Densest packings on the garnet lattice that avoid given separations

The infinite garnet lattice has sites (0,2,−3), (−1,0,−2), (3,0,−2), (0,−2,−1), (2,−3,0), (−2,−1,0), (2,1,0), (−2,3,0), (0,2,1), (−3,0,2), (1,0,2), (0,−2,3), repeated with periods (4,4,4), (4,−4,4) and (−4,4,4), with metric R² = x² + y² + z². Each site has an occupation n = 0 or 1. Pairs fall into symmetry classes, and no two particles may form a pair of an excluded class.

class | R² | example | pairs per site
3 | 16 | (2,−3,0) to (2,1,0) | 1
4 | 20 | (−2,−1,0) to (2,1,0), ends share no class-1 neighbours | 2
4′ | 20 | (2,1,0) to (−2,3,0), ends share 1 class-1 neighbour | 2
5 | 22 | (−2,3,0) to (1,0,2) | 2
7 | 32 | (4,−2,1) to (0,2,1) | 2

Bound the greatest density θ of this hard-core gas, over all configurations, when the excluded classes are {3, 4}, {3, 4, 4′}, {3, 4, 4′, 5} or {3, 4, 4′, 5, 7}.

An inequality that holds in every state of a small cluster can be averaged over all the cluster's symmetry images. That makes it a linear constraint on θ = ⟨n⟩ in any configuration, periodic or not. Below, a, b, c, … are the values on a cluster's sites, in order, and brackets give the classes of their pairs.

Excluding {3, 4}.
On the pair a (2,−3,0), b (2,1,0) [excluded], ⟨(1−a)(1−b)⟩ = 1 − 2θ ≥ 0. Hence θ ≤ 1/2.
With particles only at (3,0,−2), (0,−2,−1), (2,1,0), (−2,3,0), (1,0,2), (0,2,5), with periods (4,4,4), (4,−4,4), (−4,4,4) (12-site cell, space group I4₁22), θ = 1/2 is attained.

Excluding {3, 4, 4′}.
On the triangle a (−2,−1,0), b (2,1,0), c (−2,3,0) [all pairs excluded], only one particle fits, so 1 − 3θ ≥ 0. Hence θ ≤ 1/3.
With particles only at (−1,0,−10), (2,1,−8), (3,4,−6), (0,−2,−5), (4,2,−5), (0,6,−5), (2,−5,−4), (−2,1,−4), (2,7,−4), (−1,0,−2), (−1,8,−2), (−2,−5,0), (2,1,0), (−2,7,0), (2,13,0), (0,−6,1), (4,−2,1), (0,2,1), (4,6,1), (0,10,1), (−1,−4,2), (−1,4,2), (2,−5,4), (−2,1,4), (2,7,4), (−1,0,6), (3,8,6), (0,−2,7), (4,2,7), (0,6,7), (2,1,8), (−1,4,10), (0,2,13), with periods (8,0,0), (4,12,12), (4,12,−12) (108-site cell, space group P1), θ = 11/36, which is 1/36 short.

Excluding {3, 4, 4′, 5}.
On a cluster of 20 sites, optimized weights (not listed), checked on all 2,412 allowed states, give 45 − 172θ ≥ 0. Hence θ ≤ 45/172.
With particles only at (1,0,−6), (0,−2,−5), (4,2,−5), (2,3,−4), (−5,0,−2), (5,4,−2), (−2,−1,0), (6,−1,0), (−4,−2,1), (4,−2,1), (0,2,1), (5,0,2), (−1,4,2), (−6,−1,4), (−1,0,6), (0,−2,7), (−2,3,8), with periods (0,8,0), (4,4,12), (16,0,0) (72-site cell, space group P1), θ = 17/72, which is 79/3096 short.

Excluding {3, 4, 4′, 5, 7}.
On a (2,−1,−4), b (4,−2,−3), c (1,−4,−2), d (−1,0,−2), e (3,0,−2), f (0,−2,−1), g (4,2,−1), k (2,−3,0), l (−2,−1,0), m (6,−1,0), o (2,1,0), p (4,−2,1), r (0,2,1), s (3,−4,2), t (1,0,2), u (5,0,2), v (0,−2,3), w (2,−1,4), add these lines, whose means follow the arrows:
  −8(a + c + e + f + g + k + l + m + o + p + r + s + t + w) → −112θ
  8(ab + dl + mu + vw) − 8(be + df + pu + tv) → 0, in a further class 1, with R² = 6
  ac + ad + bm + gm + lr + lv + sw + uw − 2(bc + dr + gu + sv) → 0, in a further class 2, with R² = 14
  8(ap + el + fw + mt) − 2(bs + cv + dg + ru) − 6(bd + bu + dv + uv) → 0, in a further class 6, with R² = 30
  2(cg + cr + gs + rs) − (as + au + bl + cw + dw + gl + mr + mv) → 0, in a further class 9, with R² = 46
Over 588 allowed states the least sum is −24, so 3 − 14θ ≥ 0. Hence θ ≤ 3/14.
With particles only at (5,0,−22), (4,2,−17), (5,0,−14), (0,2,−11), (−1,0,−2), (7,0,−2), (2,1,0), (10,1,0), (18,1,0), (0,2,1), (−22,3,4), (−14,3,4), (−6,3,4), (−13,0,6), (−1,0,6), (−20,2,7), (0,2,9), (0,2,17), with periods (4,4,4), (4,−4,4), (−28,4,28) (84-site cell, space group Cc), θ = 3/14 is attained.

excluded classes | sites in the largest cluster that the bound uses | upper bound | packing's density | gap relative to that density
{3, 4} | 2 | 1/2 | 1/2 | 0
{3, 4, 4′} | 3 | 1/3 | 11/36 | 9.1%
{3, 4, 4′, 5} | 20 | 45/172 | 17/72 | 11%
{3, 4, 4′, 5, 7} | 18 | 3/14 | 3/14 | 0